Quantum Max Cut on a graph with 14 vertices and 23 edges

On 14 qubits, hᵢⱼ = (1 − SWAPᵢⱼ)/2 projects on a singlet. Bound the top eigenvalue λ of Σ hᵢⱼ over the 23 edges 1–2, 1–7, 2–3, 2–5, 2–6, 3–4, 3–13, 4–5, 4–7, 5–6, 6–7, 7–8, 7–13, 8–9, 8–11, 9–10, 9–13, 10–11, 10–12, 11–12, 11–14, 12–13, 13–14.

Bounds are rounded outwards (lower ones down, upper ones up). Percentages come from the printed bounds, and the share of λ that the matching achieves is rounded down.

Any state's score bounds λ from below. A maximum cut, {1,2,4,6,8,10,13,14} | {3,5,7,9,11,12}, misses 1–2, 2–6, 11–12, 13–14, and scores 19/2 as a product state. Singlets on the matching 1–7, 2–6, 3–13, 4–5, 8–9, 10–12, 11–14 leave 1/4 on the other edges, and score 7 + 16/4 = 11.

From above, a star of d edges has Σh ≤ (d+1)/2, so the positive parts of 2⟨h⟩ − 1 form a fractional matching. Its dual, yᵢ + yⱼ ≥ 1 with y = 1/2 on every vertex, gives λ ≤ (23 + 7)/2 = 15.

Squares of Hermitian operators are nonnegative, and expand by h² = h and {hᵢⱼ, hᵢₖ} = (hᵢⱼ + hᵢₖ − hⱼₖ)/2. Images are under (1 14)(2 11)(3 8)(4 9)(5 10)(6 12)(7 13).
  (3 − 2(h₁,₂ + h₂,₃))² = 9 − 6(h₁,₂ + h₂,₃) − 2h₁,₃, weight 13, 2 images
  (8 − 5(h₃,₄ + h₄,₅) − 2h₄,₇)² = 64 − 37.5(h₃,₄ + h₄,₅) − 18h₄,₇ − 12.5h₃,₅ − 5(h₃,₇ + h₅,₇), weight 2, 2 images
  (2 − (h₁,₇ + h₆,₇ + h₇,₈))² = 4 − 2(h₁,₇ + h₆,₇ + h₇,₈) − 0.5(h₁,₆ + h₁,₈ + h₆,₈), weight 4, 2 images
  (5 − 2(h₁,₇ + h₆,₇ + h₇,₈) − (h₄,₇ + h₇,₁₃))² = 25 − 10(h₁,₇ + h₆,₇ + h₇,₈) − 5.5(h₄,₇ + h₇,₁₃) − (h₁,₄ + h₁,₁₃ + h₄,₆ + h₄,₈ + h₆,₁₃ + h₈,₁₃) − 2(h₁,₆ + h₁,₈ + h₆,₈) − 0.5h₄,₁₃, weight 7, 2 images
  (3 − 2(h₂,₅ + h₂,₆ + h₅,₆))² = 9 − 6(h₂,₅ + h₂,₆ + h₅,₆), weight 13, 2 images
The weighted sum is ≥ 0, with constant 2×13×9 + 2×2×64 + 2×4×4 + 2×7×25 + 2×13×9 = 1106. Dropping non-edges, each coefficient of −h should reach 78:
  1–2, 11–14: 13×6 = 78
  1–7, 13–14: 4×2 + 7×10 = 78
  2–3, 8–11: 13×6 = 78
  2–5, 10–11: 13×6 = 78
  2–6, 11–12: 13×6 = 78
  3–4, 8–9: 2×37.5 = 75, short by 3 each
  3–13, 7–8: 4×2 + 7×10 = 78
  4–5, 9–10: 2×37.5 = 75, short by 3 each
  4–7, 9–13: 2×18 + 7×5.5 = 74.5, short by 3.5 each
  5–6, 10–12: 13×6 = 78
  6–7, 12–13: 4×2 + 7×10 = 78
  7–13: 2×7×5.5 = 77, short by 1
Since h ≤ 1, λ ≤ (1106 + 20)/78 < 14.4359.

Diagonalization certifies 12.8698 ≤ λ ≤ 12.8699. Measured from the lower end, the stars are 17% off and these squares 12%. At level k of a hierarchy, a semidefinite program finds the best sum of squares of degree-k polynomials in Paulis or swaps:
  Pauli level 1 (49 moments): λ ≤ 18.9779, 47% off
  swap level 1 (1582 moments, 1 s): λ ≤ 13.2836, 3.2% off
  Pauli level 2 (1582 moments, 3 s): λ ≤ 13.0895, 1.7% off

Uncertified ⟨h⟩ at swap level 1 (in brackets, the top eigenstate), for one edge of each symmetry class: 0.77 (0.92) on 1–2, 0.52 (0.39) on 1–7, 0.56 (0.36) on 2–3, 0.38 (0.27) on 2–5, 0.41 (0.41) on 2–6, 0.66 (0.70) on 3–4, 0.60 (0.59) on 3–13, 0.73 (0.66) on 4–5, 0.50 (0.54) on 4–7, 0.64 (0.71) on 5–6, 0.66 (0.66) on 6–7, 0.43 (0.48) on 7–13. The relaxation puts 7.547 on the 21 pairs within {1…7}, where a total spin ≥ 1/2 allows (7 − 1)(7 + 3)/8 = 7.5. That constraint with its symmetry images gives 13.2782, closing 1% of the gap.

By the printed squares alone, the matching achieves 11/14.4359 ≥ 76.1% of λ.